The lowest G level of three bosons on a centre of charge 10, by projecting the repulsion

Three identical spinless bosons of unit mass and charge −1 move around a fixed charge Z = 10. In the continuum and in atomic units, H = Σᵢ(pᵢ²/2 − 10/rᵢ) + Σᵢ<ⱼ 1/rᵢⱼ. The sector G has L = 4 and even parity, with multiplets at E₁ ≤ E₂ ≤ …. Enclose E₁.

Bounds and ranges are rounded outwards (lower ends down, upper ends up), with the blocks' levels rounded down. The shares kept and each step's gap come from the printed numbers.

Without repulsion the orbitals lie at −50/n², and G begins with 1s²5g at −102; 1s²6g at −101.389. So E₁ ≥ −102. As Z → ∞ the lowest level becomes 1s²5g. The hydrogenic Slater integrals of 1s²5g, in units of Z, are F⁰ = 5/8 for 1s²; F⁰ = 0.04000, G⁴ = 325/3265173504 for 1s5g.

For a projector P on pair functions, Cauchy–Schwarz gives 1/r₁₂ ≥ P(P r₁₂ P)⁻¹P (Bazley). With a single function this replaces ⟨1/r₁₂⟩ by 1/⟨r₁₂⟩. At Z = 10 the three pairs of 1s²5g G are:
pair | number | ⟨1/r₁₂⟩ | ⟨r₁₂⟩ | share kept
1s² S | 1 | F⁰ = 6.250 | 0.2188 | 73%
1s5g G | 2 | F⁰ + G⁴/9 = 0.4000 | 2.754 | 91%
Summed over pairs, that keeps 5.30 of a repulsion of 7.05.

Let P cover all pairs from 1s, 5g, so that a boson outside this set feels no repulsion. Lower all omitted orbitals of each l to the first of them, written for instance ≥6g (Fox). This comparison Hamiltonian splits into blocks. The inner block, with all three in the set, has four states, starting at −96.703. The others have infinitely degenerate levels. Here are the lowest few, one for each symmetry of the core, which is named by its largest component:
1s² S + ≥6g: −95.429 − 50/36 ≥ −96.818
1s + ≥2p, ≥4f: −50.000 − 50/4 − 50/16 ≥ −65.625
The first undercuts −96.703, so E₁ ≥ −96.818.

Next we add hydrogenic shells or compact orbitals r^(l+j) exp(−20r), j = 0, 1, …, whose one-boson levels are also replaced by lower bounds. Compact (1,1) means one s and one p in all. At each step E₁ lies above the lesser of the two block columns, and below full CI in the same orbitals, all verified in interval arithmetic. Gaps are relative to 6.816, the best CI energy's rise above −102, and times leave out the integrals and the other moves.
step | added | states | inner block's lowest level | lowest other block | CI | gap | seconds | other moves tried, and their gaps
1 | 1s, 5g | 4 | −96.703 | S + ≥6g at −96.818 | −94.949 | 27% | 0.02 | –
2 | compact (1,1) | 9 | −95.657 | S + ≥6g at −95.773 | −95.015 | 11% | <0.01 | 6g: 25%
3 | compact (2,2,1) | 34 | −95.396 | S + ≥6g at −95.511 | −95.081 | 6.3% | 0.01 | 6g: 8.4%
4 | 6g | 79 | −95.406 | S + ≥7g at −95.143 | −95.157 | 3.7% | 0.02 | compact (3,3,2,1): 4.9%
5 | compact (3,3,2,1) | 232 | −95.332 | S + ≥7g at −95.069 | −95.176 | 2.3% | 0.04 | 7g: 3.6%
6 | compact (5,4,3,2) | 576 | −95.299 | S + ≥7g at −95.036 | −95.181 | 1.7% | 0.06 | 7g: 2.2%
7 | compact (7,6,5,4,3) | 3427 | −95.266 | S + ≥7g at −95.003 | −95.182 | 1.2% | 0.2 | 7g: 1.7%
8 | 7g | 4085 | −95.265 | S + ≥8g at −94.764 | −95.184 | 1.2% | 0.7 | –
Step 4 moves the limiting block's ≥6g to ≥7g, worth 50(1/36 − 1/49) = 0.368, and the bound, now set by the inner block, gains 0.105. Thus −95.265 ≤ E₁ ≤ −95.184, from step 8.

These diagnostics are uncertified, and use unrounded values. The last CI state's repulsion of 6.58 comes mainly from the pair symmetries below. The fourth column is the share that the projection misses in each step's own CI state. The last is how far the lowest inner level, whichever state that then is, falls if this symmetry's repulsion is dropped.
symmetry | pairs | repulsion | missed at steps 1–8 | fall
S | 1.00 | 5.94 | 27%, 6.5%, 3.2%, 3.2%, 2.3%, 1.8%, 1.3%, 1.3% | 6.02
G | 2.00 | 0.638 | 9.2%, 9.2%, 9.2%, 0.98%, 0.98%, 0.98%, 0.97%, 0.68% | 0.717
In all 0.079 is missed, 94% of it in S pairs, against a last gap of 0.081. Traces aside, the CI state (in brackets, the inner block's) has 2.000 (2.000) s and 1.000 (1.000) g bosons, and in unscreened orbitals it includes 86.2% (88.3%) 1s²5g and 13% (11%) 1s²6g.

The G continuum starts at the lowest S level of two bosons, which a separate calculation puts in [−93.907, −93.906]. So E₁ is bound by 1.277 to 1.359. With the inner block's next level in place of its lowest, the lower bound on E₂ first clears −95.184 at step 4, with −95.143, and reaches −94.874 at step 8, which proves E₂ − E₁ ≥ 0.310.

Beyond first order, Δ = E₁ + (51/50)Z² − 0.70500Z lies in [−0.315, −0.234]. Projection and CI at other charges give:
Z = 6 (1s, 5g–8g + 25 compact): E₁ in [−32.767, −32.725], Δ in [−0.277, −0.235]
Z = 18 (1s, 5g–8g + 25 compact): E₁ in [−318.187, −318.022], Δ in [−0.397, −0.232]